Freezing one spin at a time: a lower bound for a C₁₃H₁₁ anion with two hexagons in the Hubbard model

The neutral parent is C₁₃H₁₁, with the SMILES [CH2]C1=CC(=C)C=C2C=CC(=C)C=C12. Its 13 carbons, numbered in that order, have one π orbital each, and the 14 bonds are 1–2–3–4–5, 6–7–8–9–10–11, 12–13, 2–13, 4–6, 7–13 and 10–12. The Hamiltonian is H = −t Σ hᵢⱼ + U Σ nᵢ↑nᵢ↓, where hᵢⱼ = Σσ (c†ᵢσ cⱼσ + h.c.) hops along a bond. Here t = 1 and U = 3, so energies are in units of t.

We bound E₀, the lowest energy of this finite lattice model with 14 π electrons, from below using only 13×13 matrices.

Bounds are rounded outwards (lower ones down, upper ones up), unless marked “about”. Gaps and percentages come from the printed numbers.

The Hückel levels are ±2.400, ±1.872, ±1.501, ±1.312, ±0.840, ±0.233 and 0, so 14 free electrons close a shell below a gap of 0.233. Minimizing the one-body part and the interaction separately gives about −13.32. From above, the best determinant found, with Sᶻ = 1, gives −5.776 and a matrix-product state of bond dimension 200 gives E₀ ≤ −7.105, a correlation energy of 1.329.

Every multiplet has a state with seven electrons of each spin. Write H = H↑ + H↓, where H↑ has the up spins' one-body terms and half of the interaction. The down electrons don't move in H↑ (a Falicov–Kimball model), so its minimum is found by freezing them on seven atoms, raising those by 1.5, and filling the lowest seven levels. H↓ has the same minimum. There are 1,716 patterns, and all were bounded in interval arithmetic in 0.2 s. These are the lowest eight and the highest two. A bond is cut if just one of its ends holds a frozen electron.

frozen on | equivalent patterns | bonds cut | moving electrons there | energy ≥
{2, 4, 7, 9, 10, 11, 12} | 1 | 11 | 2.10 | −4.2053
{2, 4, 7, 9, 11, 12, 13} | 1 | 11 | 2.12 | −4.1676
{2, 4, 7, 8, 9, 11, 12} | 1 | 12 | 2.15 | −4.1406
{2, 4, 6, 7, 9, 11, 12} | 1 | 12 | 2.17 | −4.0720
{2, 4, 7, 8, 10, 11, 12} | 1 | 11 | 2.21 | −4.0597
{2, 3, 4, 7, 9, 11, 12} | 1 | 12 | 2.16 | −4.0579
{2, 4, 5, 6, 8, 10, 13} | 1 | 11 | 2.19 | −4.0421
{1, 3, 4, 6, 8, 10, 13} | 1 | 12 | 2.15 | −4.0258
{1, 4, 5, 6, 7, 10, 11} | 1 | 6 | 2.69 | −3.1373
{1, 2, 3, 4, 5, 10, 11} | 1 | 4 | 2.69 | −3.0721

With {2, 4, 7, 9, 10, 11, 12} frozen, the filled levels are −1.718, −1.064, −0.928, −0.391, −0.240, 0 and 0.135, and the next is 1.536. Before rounding, the filled levels add up to the table's first energy, so E₀ ≥ 2×(−4.2053) = −8.4106. That closes 79% of the distance from −13.32 to the upper bound and leaves 98% of the correlation energy.

Nothing yet makes the frozen and the moving electrons share one density, as the two spins do at Sᶻ = 0 in any multiplet. Adding Σ wᵢ(nᵢ↑ − nᵢ↓) to H↑ and subtracting it from H↓ leaves H unchanged, and keeps the halves mirror images. A moving electron now pays wᵢ and a frozen one −wᵢ. The table gives densities per spin and atom for the pattern above, each rounded on its own, and tuned values of w, with w₁ = 0.

atom | frozen | moving | trial state | w
1 | 0 | 0.88 | 0.53 | 0
2 | 1 | 0.28 | 0.52 | −0.19
3 | 0 | 0.81 | 0.52 | −0.08
4 | 1 | 0.29 | 0.53 | −0.19
5 | 0 | 0.89 | 0.53 | 0.02
6 | 0 | 0.81 | 0.57 | −0.08
7 | 1 | 0.28 | 0.54 | −0.18
8 | 0 | 0.77 | 0.53 | −0.14
9 | 1 | 0.26 | 0.53 | −0.13
10 | 1 | 0.51 | 0.54 | −0.19
11 | 1 | 0.21 | 0.56 | 0
12 | 1 | 0.26 | 0.55 | −0.11
13 | 0 | 0.74 | 0.54 | −0.17

lowest patterns now | bonds cut | filled levels' sum ≥ | Σw over the pattern | energy ≥
{2, 5, 6, 8, 9, 11, 12} | 11 | −4.5452 | −0.63 | −3.9152
{1, 2, 4, 7, 9, 11, 12} | 13 | −4.7142 | −0.8 | −3.9142
{3, 5, 6, 8, 10, 11, 13} | 12 | −4.5540 | −0.64 | −3.9140
{2, 5, 6, 7, 9, 11, 12} | 12 | −4.5826 | −0.67 | −3.9126
{3, 5, 6, 8, 9, 11, 13} | 11 | −4.4919 | −0.58 | −3.9119
{1, 3, 5, 7, 9, 10, 12} | 10 | −4.5819 | −0.67 | −3.9119

So E₀ ≥ 2×(−3.9152) = −7.8304, and the gap shrinks by 44%, to 55% of the correlation energy. For other U and electron numbers N the same steps give:

U | N | a lowest pattern at w = 0 | bonds cut | E₀ ≥ | with tuned w | E₀ ≤ (determinant)
−4 | 14 | {1, 3, 5, 6, 8, 10, 13} | 14 | −37.018 | −36.768 | −34.431
0.5 | 14 | {2, 4, 7, 9, 10, 11, 12} | 11 | −14.673 | −14.531 | −14.403
2 | 14 | {2, 4, 7, 9, 10, 11, 12} | 11 | −10.641 | −10.185 | −8.995
4 | 14 | {2, 4, 7, 9, 10, 11, 12} | 11 | −6.426 | −5.770 | −3.248
8 | 14 | {2, 4, 7, 9, 10, 11, 12} | 11 | 0.027 | 0.656 | 3.525
16 | 14 | {2, 4, 7, 9, 10, 11, 12} | 11 | 10.004 | 10.411 | 12.892
3 | 12 | {1, 3, 5, 6, 8, 13} | 11 | −11.411 | −10.831 | −8.776
3 | 16 | {2, 4, 7, 8, 9, 10, 12, 13} | 7 | −4.093 | −2.724 | −0.974